Overlapping pair projectors on a graph of six sites and nine bonds

Each site has d states, and Pᵢⱼ projects two sites on the pair state (i,j) = Σₖ|kk⟩/√d. Enclose the lowest eigenvalue E₀ of
  (a) H = −4P₁₂ − 3P₁₃ − 3P₂₄ − 4P₂₅ − 4P₂₆ − 4P₃₄ − 4P₃₅ − 4P₃₆ − 4P₅₆, with d = 4
  (b) H = −4P₁₂ − 4P₁₃ − 4P₂₄ − 3P₂₅ − 3P₂₆ − 4P₃₄ − 3P₃₅ − 3P₃₆ − 3P₅₆, with d = 3
  (c) H = −3P₁₂ − 3P₁₃ − 3P₂₄ − 2P₂₅ − 2P₂₆ − 3P₃₄ − 2P₃₅ − 2P₃₆ − 3P₅₆, with d = 3

Bounds, including intermediate ones, are rounded outwards (lower ones down, upper ones up). Percentages come from the rounded numbers as printed.

(a) Giving each term its own lowest eigenvalue, E₀ ≥ −34. Two projectors that share a site obey PP′P = P/d², so their ranges overlap by 1/d. Divide each bond's coupling into weights w for its two ends. Around one site, Σ wP is then at most the top eigenvalue of the Gram matrix with diagonal w and other entries √(ww′)/d. That matrix is diagonal plus rank one, so a number λ, no less than any w, is at least that eigenvalue if Σ w/(dλ − (d − 1)w) ≤ 1. Split −H into the left sides of
  4P₁₂ + 3P₂₄ + (5/2)P₂₅ + (5/2)P₂₆ ≤ 5.43, as 4/9.72 + 3/12.72 + 2.5/14.22 + 2.5/14.22 ≤ 0.9990
  3P₁₃ + 4P₃₄ + (5/2)P₃₅ + (5/2)P₃₆ ≤ 5.43, as 3/12.72 + 4/9.72 + 2.5/14.22 + 2.5/14.22 ≤ 0.9990
  (3/2)P₂₅ + (3/2)P₃₅ + 2P₅₆ ≤ 2.56, as 1.5/5.74 + 1.5/5.74 + 2/4.24 ≤ 0.9944
  (3/2)P₂₆ + (3/2)P₃₆ + 2P₅₆ ≤ 2.56, as 1.5/5.74 + 1.5/5.74 + 2/4.24 ≤ 0.9944
So E₀ ≥ −15.98.

For an upper bound, take 4a + 2b + c with a = (1,2)(3,4)(5,6), b = (1,3)(2,4)(5,6), c = (1,2)(3,5)(4,6). Two such products, drawn together, form loops, and overlap by d^(loops − pairs). Pᵢⱼ multiplies that by 1 if i and j are an odd number of steps apart on a loop, by 1/d if an even number, and by 1/d² if on different loops. So
  ⟨a|H|a⟩ = −(12 + 22/16) = −107/8
  ⟨a|b⟩ = 1/4, ⟨a|H|b⟩ = −(1/4)(18 + 16/16) = −19/4
  ⟨a|c⟩ = 1/4, ⟨a|H|c⟩ = −(1/4)(16 + 4/4 + 14/16) = −143/32
  ⟨b|H|b⟩ = −(10 + 24/16) = −23/2
  ⟨b|c⟩ = 1/16, ⟨b|H|c⟩ = −(1/16)(26 + 8/4) = −7/4
  ⟨c|H|c⟩ = −(8 + 26/16) = −77/8
and ⟨H⟩ = [16·(−107/8) + 16·(−19/4) + 8·(−143/32) + 4·(−23/2) + 4·(−7/4) − 77/8]/[16 + 16·(1/4) + 8·(1/4) + 4 + 4·(1/16) + 1] = −3107/218 ≤ −14.2522.

Hence −15.98 ≤ E₀ ≤ −14.2522, a gap of 14% of the trial energy's depth below the spectrum's mean (at −17/8). Numerically (uncertified) E₀ ≈ −15.3328, so the upper bound has 63% of the slack.

(b) Term by term, E₀ ≥ −31. Split −H into the left sides of
  4P₁₂ + 4P₂₄ + 2P₂₅ + 2P₂₆ ≤ 6.31, as 4/10.93 + 4/10.93 + 2/14.93 + 2/14.93 ≤ 0.9999
  4P₁₃ + 4P₃₄ + 2P₃₅ + 2P₃₆ ≤ 6.31, as 4/10.93 + 4/10.93 + 2/14.93 + 2/14.93 ≤ 0.9999
  P₂₅ + P₃₅ + (3/2)P₅₆ ≤ 2, as 1/4 + 1/4 + 1.5/3 = 1
  P₂₆ + P₃₆ + (3/2)P₅₆ ≤ 2, as 1/4 + 1/4 + 1.5/3 = 1
So E₀ ≥ −16.62.

For an upper bound, take a + b with a = (1,2)(3,4)(5,6), b = (1,3)(2,4)(5,6). So
  ⟨a|H|a⟩ = −(11 + 20/9) = −119/9
  ⟨a|b⟩ = 1/3, ⟨a|H|b⟩ = −(1/3)(19 + 12/9) = −61/9
  ⟨b|H|b⟩ = −(11 + 20/9) = −119/9
and ⟨H⟩ = [−119/9 + 2·(−61/9) − 119/9]/[1 + 2·(1/3) + 1] = −15.

Hence −16.62 ≤ E₀ ≤ −15, a gap of 14% of the trial energy's depth below the spectrum's mean (at −31/9). Numerically E₀ ≈ −16.1644, so the upper bound has 72% of the slack.

(c) Term by term, E₀ ≥ −23. Split −H into the left sides of
  3P₁₂ + 3P₂₄ + (3/2)P₂₅ + (3/2)P₂₆ ≤ 4.74, as 3/8.22 + 3/8.22 + 1.5/11.22 + 1.5/11.22 ≤ 0.9974
  3P₁₃ + 3P₃₄ + (3/2)P₃₅ + (3/2)P₃₆ ≤ 4.74, as 3/8.22 + 3/8.22 + 1.5/11.22 + 1.5/11.22 ≤ 0.9974
  (1/2)P₂₅ + (1/2)P₃₅ + (3/2)P₅₆ ≤ 1.67, as 0.5/4.01 + 0.5/4.01 + 1.5/2.01 ≤ 0.9957
  (1/2)P₂₆ + (1/2)P₃₆ + (3/2)P₅₆ ≤ 1.67, as 0.5/4.01 + 0.5/4.01 + 1.5/2.01 ≤ 0.9957
So E₀ ≥ −12.82.

For an upper bound, take a + b with a = (1,2)(3,4)(5,6), b = (1,3)(2,4)(5,6). So
  ⟨a|H|a⟩ = −(9 + 14/9) = −95/9
  ⟨a|b⟩ = 1/3, ⟨a|H|b⟩ = −(1/3)(15 + 8/9) = −143/27
  ⟨b|H|b⟩ = −(9 + 14/9) = −95/9
and ⟨H⟩ = [−95/9 + 2·(−143/27) − 95/9]/[1 + 2·(1/3) + 1] = −107/9 ≤ −11.8888.

Hence −12.82 ≤ E₀ ≤ −11.8888, a gap of 10% of the trial energy's depth below the spectrum's mean (at −23/9). Numerically E₀ ≈ −12.4576, so the upper bound has 61% of the slack.